A ladder of bounds on the lowest ¹Σ⁺, ³Σ⁺ and ³Π levels of CB⁹⁺ at R = 0.6 bohr

Two electrons move in the continuum around fixed nuclei: C and B are a distance R apart, where R = 0.6. In atomic units Ĥ = h₁ + h₂ + 1/r₁₂, with h = −∇²/2 − 6/r_C − 5/r_B. Energies omit the nuclear repulsion, 30/0.6 = 50. The point group is C∞v, of whose rotations about the z axis only multiples of 45° are used to sort the states. In each of the sectors ¹Σ⁺ (totally symmetric), ³Σ⁺ and ³Π (transforming like x), the levels are E₀ ≤ E₁ ≤ …, with each multiplet counted once. Enclose E₀.

Bounds are rounded outwards (lower ones and ρ down, upper ones up). Percentage gaps come from the printed numbers.

The simplest bound unites the centres. With the hydrogen-like g_A = −∇²/2 − 11/r_A, h = (6/11)g_C + (5/11)g_B, so dropping the repulsion and filling each g's shells gives at least −121 for singlets (1s²) and −75.625 for triplets (1s 2s). The states of h below −5.3 are counted by the eigenvalues above 1 of its Birman–Schwinger kernel. Expanding that in 1300 Sturmians, with a bound on the rest, shows that eigenvalue number 14 is at most 0.951, so there are only 13: 5×σ + 3×π + δ. Gaussian orbitals |i⟩ approximate those, and 3×σ + 2×π more allow for correlation. Bounds on their residuals prove h ≥ Σ eᵢ|i⟩⟨i| − 5.3(1 − P), where P projects on all 20. These are the main ones used below, with their radius about the centre of charge, their mean inverse distance from each kind of centre (which shows where they sit) and their e:

orbital | √⟨r²⟩ | ⟨1/r_C⟩ | ⟨1/r_B⟩ | e
1σ | 0.365 | 5.27 | 2.35 | −27.135
2σ | 0.452 | 2.71 | 4.68 | −20.682
1π | 0.671 | 1.80 | 1.66 | −11.381
3σ | 0.940 | 1.61 | 1.23 | −9.440
4σ | 0.82 | 1.70 | 1.74 | −8.036
5σ | 1.1 | 1.19 | 1.41 | −7.536
2π | 0.99 | 1.27 | 1.29 | −6.961
3π | 1.5 | 0.92 | 0.88 | −5.569

¹Σ⁺ has 8·9/2 (σ⊗σ) + 5·6/2 (π⊗π) + 1·2/2 (δ⊗δ) = 52 configurations. ³Σ⁺ has 8·7/2 (σ⊗σ) + 5·4/2 (π⊗π) = 38 configurations. ³Π has 8·5 (σ⊗π) + 5·1 (π⊗δ) = 45 configurations. Without repulsion a configuration has its bare energy, the sum of its e. A state with an electron outside P is only known to lie above −27.135 − 5.3 = −32.435, a ceiling on every bound from these orbitals. Bazley's projection restores part of the repulsion: by Cauchy–Schwarz, 1/r₁₂ is at least the operator that is (Q r₁₂ Q)⁻¹ on a set Q of configurations and 0 elsewhere, so that replacement lowers every level.

Alone in Q, a configuration is lifted by 1/⟨r₁₂⟩, which is less than its true ⟨1/r₁₂⟩, while the others stay at their bare energies. The lowest few are:

sector | configuration | bare | ⟨r₁₂⟩ | bare + 1/⟨r₁₂⟩ | ⟨1/r₁₂⟩
¹Σ⁺ | (1σ)² | −27.135 − 27.135 = −54.270 | 0.4203 | −51.89 | 3.28
¹Σ⁺ | 1σ 2σ | −27.135 − 20.682 = −47.817 | 0.4808 | −45.74 | 2.96
¹Σ⁺ | (2σ)² | −20.682 − 20.682 = −41.364 | 0.5127 | −39.41 | 2.85
¹Σ⁺ | 1σ 3σ | −27.135 − 9.440 = −36.575 | 0.8960 | −35.46 | 1.53
³Σ⁺ | 1σ 2σ | −27.135 − 20.682 = −47.817 | 0.6712 | −46.33 | 1.67
³Σ⁺ | 1σ 3σ | −27.135 − 9.440 = −36.575 | 0.9153 | −35.48 | 1.28
³Σ⁺ | 1σ 4σ | −27.135 − 8.036 = −35.171 | 0.8324 | −33.97 | 1.46
³Σ⁺ | 1σ 5σ | −27.135 − 7.536 = −34.671 | 1.141 | −33.79 | 1.04
³Π | 1σ 1π | −27.135 − 11.381 = −38.516 | 0.7358 | −37.16 | 1.60
³Π | 1σ 2π | −27.135 − 6.961 = −34.096 | 0.9917 | −33.09 | 1.21
³Π | 1σ 3π | −27.135 − 5.569 = −32.704 | 1.423 | −32.00 | 0.870
³Π | 2σ 1π | −20.682 − 11.381 = −32.063 | 0.7664 | −30.76 | 1.53

With Q made of all configurations of the lowest orbitals (5.6 s in all), each sector's first two levels are bounded as follows:

orbitals | size of Q in ¹Σ⁺ | E₀ ≥ | E₁ ≥ | size of Q in ³Σ⁺ | E₀ ≥ | E₁ ≥ | size of Q in ³Π | E₀ ≥ | E₁ ≥
1 | 1 | −51.891 | −47.817 | 0 | −47.817 | −36.575 | 0 | −38.516 | −34.096
2 | 3 | −51.745 | −45.560 | 1 | −46.328 | −36.575 | 0 | −38.516 | −34.096
4 | 4 | −51.730 | −45.559 | 1 | −46.328 | −36.575 | 2 | −37.157 | −34.096
5 | 7 | −51.678 | −45.548 | 3 | −46.308 | −35.479 | 3 | −37.141 | −34.096
7 | 16 | −51.658 | −45.463 | 10 | −46.277 | −35.463 | 5 | −37.141 | −34.096
13 | 22 | −51.651 | −45.457 | 13 | −46.275 | −35.458 | 18 | −37.084 | −33.073
15 | 35 | −51.537 | −45.356 | 24 | −46.223 | −35.384 | 24 | −37.074 | −33.072
20 | 52 | −51.427 | −45.179 | 38 | −46.189 | −35.357 | 45 | −36.999 | −32.986

For a normalized ψ of K symmetrized correlated Gaussians, λ = ⟨Ĥ⟩ is an upper bound and r = (Ĥ − λ)ψ is the residual. If λ < ρ ≤ E₁, then (Ĥ − E₀)(Ĥ − ρ) ≥ 0, which gives Temple's E₀ ≥ λ − ‖r‖²/(ρ − λ). Even with half its kinetic energy, h is certified to stay above −47. So with T the electrons' kinetic energy and any s > 0, Ĥ + c ≥ (T + s)/2 for c = 94 + s/2. Dividing the product by Ĥ + c discounts the residual's short wavelengths, and gives the weighted bound E₀ ≥ λ − μ(ρ + c)/(ρ − λ) for a certified μ ≥ 2⟨r|(T + s)⁻¹|r⟩. Both norms are rounded up far enough to cover the rounding of λ.

¹Σ⁺ has ρ = −45.18, s = 20 and c = 104:

K | λ | ‖r‖² | μ | Temple's bound | weighted bound | seconds
4 | −50.305 | 458 | 1.31 | −139.7 | −65.340 | 0.1
8 | −50.976 | 306 | 0.417 | −103.8 | −55.208 | 0.2
16 | −51.146 | 203 | 0.103 | −85.2 | −52.162 | 0.4
32 | −51.185 | 79.5 | 0.0141 | −64.5 | −51.324 | 0.9
64 | −51.1901 | 35.4 | 0.00126 | −57.09 | −51.2025 | 2.3
128 | −51.190527 | 12.1 | 7.31×10⁻⁵ | −53.21 | −51.191243 | 6.7
256 | −51.190550 | 5.41 | 1.13×10⁻⁵ | −52.091 | −51.190661 | 25

In the last row ρ − λ = 6.010550, so the weighted bound subtracts 1.13×10⁻⁵·58.82/6.010550 ≤ 0.000111.

³Σ⁺ has ρ = −35.36, s = 20 and c = 104:

K | λ | ‖r‖² | μ | Temple's bound | weighted bound | seconds
4 | −45.573 | 467 | 1.07 | −91.3 | −52.765 | 0.2
8 | −45.994 | 308 | 0.317 | −75.0 | −48.041 | 0.3
16 | −46.121 | 193 | 0.0772 | −64.1 | −46.614 | 0.6
32 | −46.1529 | 76.0 | 0.00906 | −53.20 | −46.2106 | 1.7
64 | −46.15646 | 26.6 | 0.000741 | −48.63 | −46.16118 | 3.3
128 | −46.156726 | 12.0 | 5.70×10⁻⁵ | −47.27 | −46.157089 | 9.4
256 | −46.1567450 | 4.82 | 9.06×10⁻⁶ | −46.604 | −46.1568026 | 37

In the last row ρ − λ = 10.7967450, so the weighted bound subtracts 9.06×10⁻⁶·68.64/10.7967450 ≤ 0.0000576.

³Π has ρ = −32.99, s = 20 and c = 104 (its Gaussians also reach ³Φ, which Bazley's bound puts above −32.435):

K | λ | ‖r‖² | μ | Temple's bound | weighted bound | seconds
4 | −36.452 | 260 | 0.713 | −111.6 | −51.077 | 0.3
8 | −36.819 | 168 | 0.235 | −80.7 | −41.178 | 0.6
16 | −36.923 | 73.1 | 0.0622 | −55.6 | −38.047 | 1.3
32 | −36.951 | 50.4 | 0.00935 | −49.7 | −37.119 | 2.8
64 | −36.9552 | 20.0 | 0.00150 | −42.00 | −36.9821 | 6.5
128 | −36.95580 | 15.6 | 0.000306 | −40.89 | −36.96128 | 17
256 | −36.95590 | 6.20 | 5.74×10⁻⁵ | −38.52 | −36.95693 | 52

In the last row ρ − λ = 3.96590, so the weighted bound subtracts 5.74×10⁻⁵·71.01/3.96590 ≤ 0.00103.

Here are the lower bounds together. In brackets is each one's gap to the best upper bound, relative to the ionization energy (the ion's ground energy, from a separate trial function, less this level's upper bound: −27.132 + 51.190 = 24.058 for ¹Σ⁺, −27.132 + 46.156 = 19.024 for ³Σ⁺, −27.132 + 36.955 = 9.823 for ³Π).

method | ¹Σ⁺ | ³Σ⁺ | ³Π
united centres | −121 (290%) | −75.625 (155%) | −75.625 (394%)
bare | −54.270 (13%) | −47.817 (8.7%) | −38.516 (16%)
Bazley, one configuration | −51.891 (2.9%) | −46.328 (0.90%) | −37.157 (2.0%)
Bazley, 20 orbitals | −51.427 (0.98%) | −46.189 (0.17%) | −36.999 (0.44%)
Temple | −52.091 (3.7%) | −46.604 (2.4%) | −38.52 (16%)
weighted | −51.190661 (0.00046%) | −46.1568026 (0.00030%) | −36.95693 (0.010%)
E₀ ∈ | [−51.190661, −51.190550] | [−46.1568026, −46.1567450] | [−36.95693, −36.95590]

³Σ⁺ − ¹Σ⁺ is in [5.0337474, 5.0339160], and the first row whose bound on ³Σ⁺ proves that order is "bare". ³Π − ¹Σ⁺ is in [14.233620, 14.234761], and the first row whose bound on ³Π proves that order is "bare". Adding 50 for the centres puts ¹Σ⁺ above −1.191, at least 31.156 above separated ground-state C⁴⁺ + B⁵⁺ (at most −(6 − 5/16)² ≤ −32.347, by a screened 1s² trial function). Adding 50 for the centres puts ³Σ⁺ above 3.843, at least 34.343 above separated ground-state C⁵⁺ + B⁴⁺ (−18 − 25/2 = −30.5). The lowest triplet is ³Σ⁺, as the same methods give ³Π ≥ −36.95693 and at least −32.435 in every other sector. The last trial functions have these means, which are not bounds (Σ runs over the electrons, and equivalent centres are averaged):

state | kinetic energy | r₁₂ | 1/r₁₂ | Σ1/r_C | Σ1/r_B
¹Σ⁺ | 29.597 | 0.470 | 2.874 | 9.662 | 5.138
³Σ⁺ | 34.744 | 0.683 | 1.637 | 7.932 | 6.990
³Π | 22.950 | 0.773 | 1.516 | 6.920 | 3.981